Anticommuting sets for an Ising model with transverse fields on some sites on a tetrahedron

Each site has a spin ½ with Pauli matrices X, Y, Z, and a string is a product of these. Enclose the lowest eigenvalue E₀ of
  (a) H = −2Z₁Z₂ − 2Z₁Z₃ − 2Z₁Z₄ − 2Z₂Z₃ − 2Z₂Z₄ − 2Z₃Z₄ − X₁ − 2X₂
  (b) H = −Z₁Z₂ − Z₁Z₃ − Z₁Z₄ − Z₂Z₃ − Z₂Z₄ − Z₃Z₄ − 4X₁ − 4X₄
  (c) H = −3Z₁Z₂ − 3Z₁Z₃ − 3Z₁Z₄ − 3Z₂Z₃ − 3Z₂Z₄ − 3Z₃Z₄ − X₁ − 2X₄

Bounds are rounded outwards (lower ones down, upper ones up). Percentages come from the rounded numbers as printed.

(a) Giving each term its own lowest eigenvalue, E₀ ≥ −15. These terms anticommute:
  Z₁Z₂ with X₁, X₂
  Z₁Z₃ with X₁
  Z₁Z₄ with X₁
  Z₂Z₃ with X₂
  Z₂Z₄ with X₂
A sum Σ aP of mutually anticommuting strings squares to Σ a², so it is at least −√(Σ a²). Splitting the terms into such groups,
  −X₁ − 2Z₁Z₂ ≥ −√(1 + 4) = −√5
  −2X₂ − 2Z₂Z₃ ≥ −√(4 + 4) = −2√2
  −2Z₁Z₃ − 2Z₁Z₄ − 2Z₂Z₄ − 2Z₃Z₄ ≥ −8 (term by term)
and E₀ ≥ −8 − 2√2 − √5 ≥ −13.0645.

Putting a = ⟨P⟩ gives Σ⟨P⟩² ≤ 1 on any such set. These inequalities can be added with weights, even where the sets overlap. The weighted sets
  1 × {Z₁Z₂, X₂}
  1 × {Z₁Z₃, X₁}
  1 × {Z₂Z₃, X₂}
  1 × {Z₁Z₄, X₁}
  1 × {Z₂Z₄, X₂}
  1 × {Z₃Z₄}
add up to ⟨Z₁Z₂⟩² + ⟨Z₁Z₃⟩² + ⟨Z₁Z₄⟩² + ⟨Z₂Z₃⟩² + ⟨Z₂Z₄⟩² + ⟨Z₃Z₄⟩² + 2⟨X₁⟩² + 3⟨X₂⟩² ≤ 6. By Cauchy–Schwarz, with each squared coupling divided by its coefficient in that sum,
  ⟨H⟩² ≤ 6·(4 + 4 + 4 + 4 + 4 + 4 + 1/2 + 4/3) = 155,
so E₀ ≥ −√155 ≥ −12.4499.

For an upper bound, take these blocks side by side (unnormalized, with Z = 1 on ↑):
  7|↑↑⟩ + |↓↑⟩ on sites 1 and 3, with ⟨X₁⟩ = 7/25, ⟨Z₁⟩ = ⟨Z₁Z₃⟩ = 24/25, ⟨Z₃⟩ = 1
  6|↑↑⟩ + |↓↑⟩ on sites 2 and 4, with ⟨X₂⟩ = 12/37, ⟨Z₂⟩ = ⟨Z₂Z₄⟩ = 35/37, ⟨Z₄⟩ = 1
A term's mean is the product of its parts' means in the blocks. This gives ⟨H⟩ = −2·(24/25)·(35/37) − 2·(24/25) − 2·(24/25) − 2·(35/37) − 2·(35/37) − 2 − 7/25 − 2·(12/37) ≤ −12.3686.

Hence −12.4499 ≤ E₀ ≤ −12.3686, a gap of 0.66% of the trial energy's depth below the spectrum's mean (at 0). Numerically (uncertified) E₀ ≈ −12.4094, so the upper bound has 50% of the slack.

(b) Term by term, E₀ ≥ −14. These terms anticommute:
  Z₁Z₂ with X₁
  Z₁Z₃ with X₁
  Z₁Z₄ with X₁, X₄
  Z₂Z₄ with X₄
  Z₃Z₄ with X₄
Grouping the terms,
  −4X₁ − Z₁Z₂ ≥ −√(16 + 1) = −√17
  −4X₄ − Z₁Z₄ ≥ −√(16 + 1) = −√17
  −Z₁Z₃ − Z₂Z₃ − Z₂Z₄ − Z₃Z₄ ≥ −4 (term by term)
and E₀ ≥ −4 − 2√17 ≥ −12.2463.

The weighted sets
  2 × {Z₁Z₂, X₁}
  2 × {Z₁Z₃, X₁}
  1 × {Z₂Z₃}
  1 × {Z₁Z₄, X₁}
  1 × {Z₁Z₄, X₄}
  2 × {Z₂Z₄, X₄}
  2 × {Z₃Z₄, X₄}
add up to 2⟨Z₁Z₂⟩² + 2⟨Z₁Z₃⟩² + 2⟨Z₁Z₄⟩² + ⟨Z₂Z₃⟩² + 2⟨Z₂Z₄⟩² + 2⟨Z₃Z₄⟩² + 5⟨X₁⟩² + 5⟨X₄⟩² ≤ 11. By Cauchy–Schwarz,
  ⟨H⟩² ≤ 11·(1/2 + 1/2 + 1/2 + 1 + 1/2 + 1/2 + 16/5 + 16/5) = 1089/10,
so E₀ ≥ −33√10/10 ≥ −10.4356.

For an upper bound, take these blocks side by side:
  2|↑↓↑⟩ + 3|↑↓↓⟩ + 3|↓↓↑⟩ + 6|↓↓↓⟩ on sites 1, 2 and 4, with ⟨X₁⟩ = ⟨X₄⟩ = 24/29, ⟨Z₁⟩ = ⟨Z₄⟩ = −16/29, ⟨Z₂⟩ = −1, ⟨Z₁Z₂⟩ = ⟨Z₂Z₄⟩ = 16/29, ⟨Z₁Z₄⟩ = 11/29
  |↓⟩ on site 3, with ⟨Z₃⟩ = −1
This gives ⟨H⟩ = −16/29 − (−16/29)·(−1) − 11/29 − (−1)·(−1) − 16/29 − (−1)·(−16/29) − 4·(24/29) − 4·(24/29) = −296/29 ≤ −10.2068.

Hence −10.4356 ≤ E₀ ≤ −10.2068, a gap of 2.2% of the trial energy's depth below the spectrum's mean (at 0). Numerically E₀ ≈ −10.2139, so the lower bound has 97% of the slack.

(c) Term by term, E₀ ≥ −21. Grouping the terms,
  −X₁ − 3Z₁Z₂ ≥ −√(1 + 9) = −√10
  −2X₄ − 3Z₁Z₄ ≥ −√(4 + 9) = −√13
  −3Z₁Z₃ − 3Z₂Z₃ − 3Z₂Z₄ − 3Z₃Z₄ ≥ −12 (term by term)
and E₀ ≥ −12 − √10 − √13 ≥ −18.7679.

The weighted sets
  1 × {Z₁Z₂, X₁}
  1 × {Z₁Z₃, X₁}
  1 × {Z₂Z₃}
  1 × {Z₁Z₄, X₄}
  1 × {Z₂Z₄, X₄}
  1 × {Z₃Z₄, X₄}
add up to ⟨Z₁Z₂⟩² + ⟨Z₁Z₃⟩² + ⟨Z₁Z₄⟩² + ⟨Z₂Z₃⟩² + ⟨Z₂Z₄⟩² + ⟨Z₃Z₄⟩² + 2⟨X₁⟩² + 3⟨X₄⟩² ≤ 6. By Cauchy–Schwarz,
  ⟨H⟩² ≤ 6·(9 + 9 + 9 + 9 + 9 + 9 + 1/2 + 4/3) = 335,
so E₀ ≥ −√335 ≥ −18.3031.

For an upper bound, take these blocks side by side:
  |↑↑⟩ on sites 1 and 3, with ⟨X₁⟩ = 0, ⟨Z₁⟩ = ⟨Z₃⟩ = ⟨Z₁Z₃⟩ = 1
  7|↑↑⟩ + |↑↓⟩ on sites 2 and 4, with ⟨Z₂⟩ = 1, ⟨X₄⟩ = 7/25, ⟨Z₄⟩ = ⟨Z₂Z₄⟩ = 24/25
This gives ⟨H⟩ = −3 − 3 − 3·(24/25) − 3 − 3·(24/25) − 3·(24/25) − 2·(7/25) = −91/5 = −18.2.

Hence −18.3031 ≤ E₀ ≤ −18.2, a gap of 0.57% of the trial energy's depth below the spectrum's mean (at 0). Numerically E₀ ≈ −18.2756, so the upper bound has 73% of the slack.